Sharing the field among bonds: the XYZ model in a field on a graph of five sites and seven bonds

Each site has a spin ½ with Pauli matrices X, Y, Z, and a string is a product of these. Enclose the lowest eigenvalue E₀ of
  (a) H = −5X₁X₂ − 2Y₁Y₂ − Z₁Z₂ − 4X₁X₃ − Y₁Y₃ − 5X₂X₃ − 2Y₂Y₃ − Z₂Z₃ − 4X₂X₄ − Y₂Y₄ − 5X₂X₅ − 2Y₂Y₅ − Z₂Z₅ − 8X₃X₄ − 2Y₃Y₄ − 4X₃X₅ − Y₃Y₅ − 4Z₁ − 8Z₂ − 10Z₃ − 6Z₄ − 4Z₅
  (b) H = −3X₁X₂ + Y₁Y₂ − 3X₁X₃ − Y₁Y₃ − 5X₂X₃ − Y₂Y₃ + Z₂Z₃ − 3X₂X₄ − Y₂Y₄ − 3X₂X₅ − Y₂Y₅ − 5X₃X₄ − Y₃Y₄ − 5X₃X₅ − Y₃Y₅ − 4Z₁ − 8Z₂ − 8Z₃ − Z₄ − Z₅
  (c) H = −4X₁X₂ + Z₁Z₂ − 4X₁X₃ + Z₁Z₃ − 3X₂X₃ + 2Z₂Z₃ − 4X₂X₄ + Z₂Z₄ − 4X₂X₅ + Z₂Z₅ − 4X₃X₄ + Z₃Z₄ − 4X₃X₅ + Z₃Z₅ − 8Z₁ − Z₂ − Z₃ − 8Z₄ − 8Z₅

Bounds are rounded outwards (lower ones down, upper ones up). Percentages come from the rounded numbers as printed.

(a) Giving each term its own lowest eigenvalue, E₀ ≥ −81. On one bond, ZZ = q = ±1 is conserved, so YY = −qXX and the second Z is q times the first. That leaves two anticommuting strings, so xXX + yYY + zZZ with fields −b and −b′ has the lowest level qz − √((x − qy)² + (b + qb′)²), listed below for q = 1 and then −1. Each site's field may be divided among its bonds so as to raise the total. Split H into the left sides of
  −5X₁X₂ − 2Y₁Y₂ − Z₁Z₂ − 2Z₁ − 2Z₂ ≥ min(−1 − √(3² + 4²), 1 − √(7² + 0²)) = −6
  −4X₁X₃ − Y₁Y₃ − 2Z₁ − 2Z₃ ≥ min(−√(3² + 4²), −√(5² + 0²)) = −5
  −5X₂X₃ − 2Y₂Y₃ − Z₂Z₃ − 2Z₂ − 2Z₃ ≥ −6
  −4X₂X₄ − Y₂Y₄ − 2Z₂ − 2Z₄ ≥ −5
  −5X₂X₅ − 2Y₂Y₅ − Z₂Z₅ − 2Z₂ − 2Z₅ ≥ −6
  −8X₃X₄ − 2Y₃Y₄ − 4Z₃ − 4Z₄ ≥ min(−√(6² + 8²), −√(10² + 0²)) = −10
  −4X₃X₅ − Y₃Y₅ − 2Z₃ − 2Z₅ ≥ −5
So E₀ ≥ −43.

Both values of q tie on every bond, as these fields are tuned to make a product state exact. With ⟨Z⟩ = 1/2 and ⟨X⟩ = √3/2 on every site, ⟨H⟩ = −35·(3/4) − 3·(1/4) − 32·(1/2) = −43. The bounds meet, so E₀ = −43.

(b) Term by term, E₀ ≥ −57. Split H into the left sides of
  −3X₁X₂ + Y₁Y₂ − 2Z₁ + (1/2)Z₂ ≥ min(−√(4² + (3/2)²), −√(2² + (5/2)²)) = −√73/2
  −3X₁X₃ − Y₁Y₃ − 2Z₁ − (3/2)Z₃ ≥ min(−√(2² + (7/2)²), −√(4² + (1/2)²)) = −√65/2
  −5X₂X₃ − Y₂Y₃ + Z₂Z₃ − 4Z₂ − 3Z₃ ≥ min(1 − √(4² + 7²), −1 − √(6² + 1²)) = −1 − √37
  −3X₂X₄ − Y₂Y₄ − (5/2)Z₂ − Z₄ ≥ min(−√(2² + (7/2)²), −√(4² + (3/2)²)) = −√73/2
  −3X₂X₅ − Y₂Y₅ − 2Z₂ − Z₅ ≥ min(−√(2² + 3²), −√(4² + 1²)) = −√17
  −5X₃X₄ − Y₃Y₄ − (3/2)Z₃ ≥ min(−√(4² + (3/2)²), −√(6² + (3/2)²)) = −3√17/2
  −5X₃X₅ − Y₃Y₅ − 2Z₃ ≥ min(−√(4² + 2²), −√(6² + 2²)) = −2√10
So E₀ ≥ −1 − 2√10 − 5√17/2 − √37 − √65/2 − √73 ≥ −36.2903.

For an upper bound, take these blocks side by side (unnormalized, with Z = 1 on ↑):
  6|↑↑⟩ − 3|↑↓⟩ − 3|↓↑⟩ + 2|↓↓⟩ on sites 1 and 2, with ⟨X₁⟩ = ⟨X₂⟩ = −24/29, ⟨Y₁⟩ = ⟨Y₂⟩ = 0, ⟨Z₁⟩ = ⟨Z₂⟩ = 16/29, ⟨X₁X₂⟩ = 21/29, ⟨Y₁Y₂⟩ = −3/29
  7|↑↑↑⟩ − 6|↑↑↓⟩ − 6|↑↓↑⟩ + 6|↑↓↓⟩ − 5|↓↑↑⟩ + 4|↓↑↓⟩ + 4|↓↓↑⟩ − 3|↓↓↓⟩ on sites 3, 4 and 5, with ⟨X₃⟩ = −202/223, ⟨Y₃⟩ = ⟨Y₄⟩ = ⟨Y₅⟩ = 0, ⟨Z₃⟩ = 91/223, ⟨X₄⟩ = ⟨X₅⟩ = −220/223, ⟨Z₄⟩ = ⟨Z₅⟩ = 29/223, ⟨X₃X₄⟩ = ⟨X₃X₅⟩ = 200/223, ⟨Y₃Y₄⟩ = ⟨Y₃Y₅⟩ = 16/223
A term's mean is the product of its parts' means in the blocks. This gives ⟨H⟩ = −3·(21/29) − 3/29 − 3·(−24/29)·(−202/223) − 5·(−24/29)·(−202/223) + (16/29)·(91/223) − 3·(−24/29)·(−220/223) − 3·(−24/29)·(−220/223) − 5·(200/223) − 16/223 − 5·(200/223) − 16/223 − 4·(16/29) − 8·(16/29) − 8·(91/223) − 29/223 − 29/223 ≤ −32.2041.

Hence −36.2903 ≤ E₀ ≤ −32.2041, a gap of 13% of the trial energy's depth below the spectrum's mean (at 0). Numerically (uncertified) E₀ ≈ −32.4441, so the lower bound has 94% of the slack.

(c) Term by term, E₀ ≥ −61. Split H into the left sides of
  −4X₁X₂ + Z₁Z₂ − 4Z₁ − (3/2)Z₂ ≥ min(1 − √(4² + (11/2)²), −1 − √(4² + (5/2)²)) = 1 − √185/2
  −4X₁X₃ + Z₁Z₃ − 4Z₁ − (3/2)Z₃ ≥ 1 − √185/2
  −3X₂X₃ + 2Z₂Z₃ + 3Z₂ + 3Z₃ ≥ min(2 − √(3² + 6²), −2 − √(3² + 0²)) = −5
  −4X₂X₄ + Z₂Z₄ − Z₂ − (9/2)Z₄ ≥ min(1 − √(4² + (11/2)²), −1 − √(4² + (7/2)²)) = −1 − √113/2
  −4X₂X₅ + Z₂Z₅ − (3/2)Z₂ − (7/2)Z₅ ≥ min(1 − √(4² + 5²), −1 − √(4² + 2²)) = −1 − 2√5
  −4X₃X₄ + Z₃Z₄ − (3/2)Z₃ − (7/2)Z₄ ≥ −1 − 2√5
  −4X₃X₅ + Z₃Z₅ − Z₃ − (9/2)Z₅ ≥ −1 − √113/2
So E₀ ≥ −7 − 4√5 − √113 − √185 ≥ −40.1759.

For an upper bound, start from the state with Z₁ = X₂X₃ = Z₄ = Z₅ = 1, Z₂Z₃ = −1. With c = cos θ and s = sin θ, U = exp(iθG/2) has U†PU = cP + i·sPG if P anticommutes with G. Apply U in turn for
  G = Y₁X₃, c₁ = 4/5, s₁ = −3/5
  G = X₃Y₅, c₂ = 4/5, s₂ = −3/5
  G = X₂Y₄, c₃ = 4/5, s₃ = −3/5
Only products of the fixed strings have nonzero means in the starting state, so ⟨X₁X₂⟩ = ⟨X₁X₃⟩ = −s₁ = 3/5, ⟨Z₁Z₂⟩ = ⟨Z₁Z₃⟩ = ⟨Z₂Z₄⟩ = ⟨Z₂Z₅⟩ = ⟨Z₃Z₄⟩ = ⟨Z₃Z₅⟩ = ⟨Z₂⟩ = ⟨Z₃⟩ = 0, ⟨X₂X₃⟩ = 1, ⟨Z₂Z₃⟩ = −c₁c₂c₃ = −64/125, ⟨X₂X₄⟩ = ⟨X₃X₄⟩ = −s₃ = 3/5, ⟨X₂X₅⟩ = ⟨X₃X₅⟩ = −s₂ = 3/5, ⟨Z₁⟩ = c₁ = 4/5, ⟨Z₄⟩ = c₃ = 4/5, ⟨Z₅⟩ = c₂ = 4/5. This gives ⟨H⟩ = −4·(3/5) − 4·(3/5) − 3 + 2·(−64/125) − 4·(3/5) − 4·(3/5) − 4·(3/5) − 4·(3/5) − 8·(4/5) − 8·(4/5) − 8·(4/5) = −37.624.

Hence −40.1759 ≤ E₀ ≤ −37.624, a gap of 6.8% of the trial energy's depth below the spectrum's mean (at 0). Numerically E₀ ≈ −37.7534, so the lower bound has 95% of the slack.